A two-dimensional donor in a 135° sector: local-energy bounds

In effective atomic units, H = −½∇² − 1/r acts in the 2D continuum region r < 1, 0 < φ < 3π/4, with ψ = 0 at r = 1 and ψ = 0 on the flat part of the boundary. The wave function is regular at r = 0. Bound E, the second level with the angular factor sin(4φ/3), from both sides. Levels are counted within that sector.

Bounds, including intermediate ones, are rounded outwards (lower ones down, upper ones up). Gaps and shortfalls come from the printed numbers.

Removing the wall at r = 1 lowers every level, to the Coulomb level n = 4/3 + 3/2 = 17/6, so E ≥ −1²/(2·(17/6)²) ≥ −0.06229. A share 0.073 of the kinetic energy holds −1/r above its level n = 11/6, −(18/121)/0.073. The other 0.927 sees the empty cavity, whose second level exceeds 28.05, so E ≥ 0.927·28.05 − (18/121)/0.073 ≥ 23.96. The tangent 1/r ≤ (31/288)/r² + 72/31 turns the empty cavity's Bessel order 4/3 into 5/4. That function's second positive zero exceeds 7.372, so E ≥ 7.372²/2 − 72/31 ≥ 24.85.

The angular factor is an eigenfunction of the angular Laplacian with eigenvalue −16/9. Put r = x and write the radial function as r^(4/3) f(x). On 0 < x < 1,
  Hf = [−3x f″ − 11f′ − 6f]/(6x).
The boundary condition is f(1) = 0. Any such f with one simple node and a bounded local energy e = Hf/f is the second eigenfunction of H − e, with eigenvalue 0, so E lies between the extremes of e. The node is put at x = 14/25. For e to stay finite, f needs f′(0) = −(6/11)f(0) (the cusp), f″(1) = −(11/3)f′(1) and f″(14/25) = −(275/42)f′(14/25).

The simplest choice is f = 25701676 − 14019096x − 225797747x² + 452269272x³ − 308529605x⁴ + 70375500x⁵ = (1 − x)(14 − 25x)(1835834 + 4112745x − 7949753x² + 2815020x³). Then e = (228801839 − 138014391x − 8445060x²)/(5507502 + 12338235x − 23849259x² + 8445060x³), which is least near x = 0.56 and greatest at x = 0, so 23.1 ≤ E ≤ 41.6.

Degree 8 allows:
  f = (1 − x)(14 − 25x)(1540 + 3450x − 1646x² − 7354x³ + 2532x⁴ + 4429x⁵ − 2225x⁶) = 21560 − 11760x − 119094x² + 47488x³ + 281104x⁴ − 220592x⁵ − 140581x⁶ + 197500x⁷ − 55625x⁸,
  f′ = −11760 − 238188x + 142464x² + 1124416x³ − 1102960x⁴ − 843486x⁵ + 1382500x⁶ − 445000x⁷,
  f″ = −238188 + 284928x + 3373248x² − 4411840x³ − 4217430x⁴ + 8295000x⁵ − 3115000x⁶,
  6x·Hf = 3405192x − 1707324x² − 22773248x³ + 23681456x⁴ + 23254188x⁵ − 39249014x⁶ + 13055000x⁷ + 333750x⁸,
  e = (121614 + 277806x − 256610x² − 365158x³ + 271513x⁴ + 6675x⁵)/(4620 + 10350x − 4938x² − 22062x³ + 7596x⁴ + 13287x⁵ − 6675x⁶).
Expand both polynomials in x^j(1 − x)^(6 − j):
j | numerator | denominator | ratio
0 | 121614 | 4620 | 26.32
1 | 1007490 | 38070 | 26.46
2 | 2956630 | 116112 | 25.46
3 | 3818742 | 154086 | 24.78
4 | 2238649 | 84582 | 26.47
5 | 546501 | 22011 | 24.83
6 | 55840 | 2178 | 25.64
The denominators are positive, so f has no other zero and e is a weighted mean of the ratios. Rows 3 and 4 prove 24.78 ≤ E ≤ 26.47. Subdivision sharpens that to 25.40 ≤ E ≤ 26.34, with e least near x = 0.92.

The next level in the sector is Δ ≈ 28.5 higher. Polynomials that share a numerical solution's node, near x = 0.5610, are fitted to flatten e about its energy. Checked exactly, they give:
degree | lower | upper | gap/Δ | seconds
7 | 25.0 | 26.3 | 0.046 | 0.01
9 | 25.579 | 25.634 | 0.0019 | 0.02
11 | 25.6090 | 25.6104 | 4.9e-5 | 0.03
13 | 25.609712 | 25.609738 | 9.1e-7 | 0.08

At E ≈ 25.61 the eigenfunction's series begins 1 − 0.545x − 5.37x² + 2.28x³ + 10.1x⁴ − 3.57x⁵, and f/21560 begins 1 − 0.545x − 5.52x² + 2.20x³ + 13.0x⁴ − 10.2x⁵. The printed f of degree 8 has ⟨r⟩ ≈ 0.5310, against 0.5316 for the eigenfunction (both uncertified). Its bounds are 0.033 Δ apart, while its mean energy is only 1.7e-5 Δ above E (from unrounded values). With the node held at 14/25, the fit of degree 13 gives only 25.45 ≤ E ≤ 25.74, a gap of 0.010 Δ. The comparison bounds fall short of the best upper bound by 0.90 Δ (free atom), 0.058 Δ (shared kinetic energy) and 0.027 Δ (inverse-square tangent).

Local-energy bounds on the same level with ∂ψ/∂r = −σψ at r = 1:
σ | lower | upper
0 | 14.600 | 14.601
1 | 15.655 | 15.656
10 | 21.281 | 21.282
∞ (ψ = 0) | 25.609 | 25.610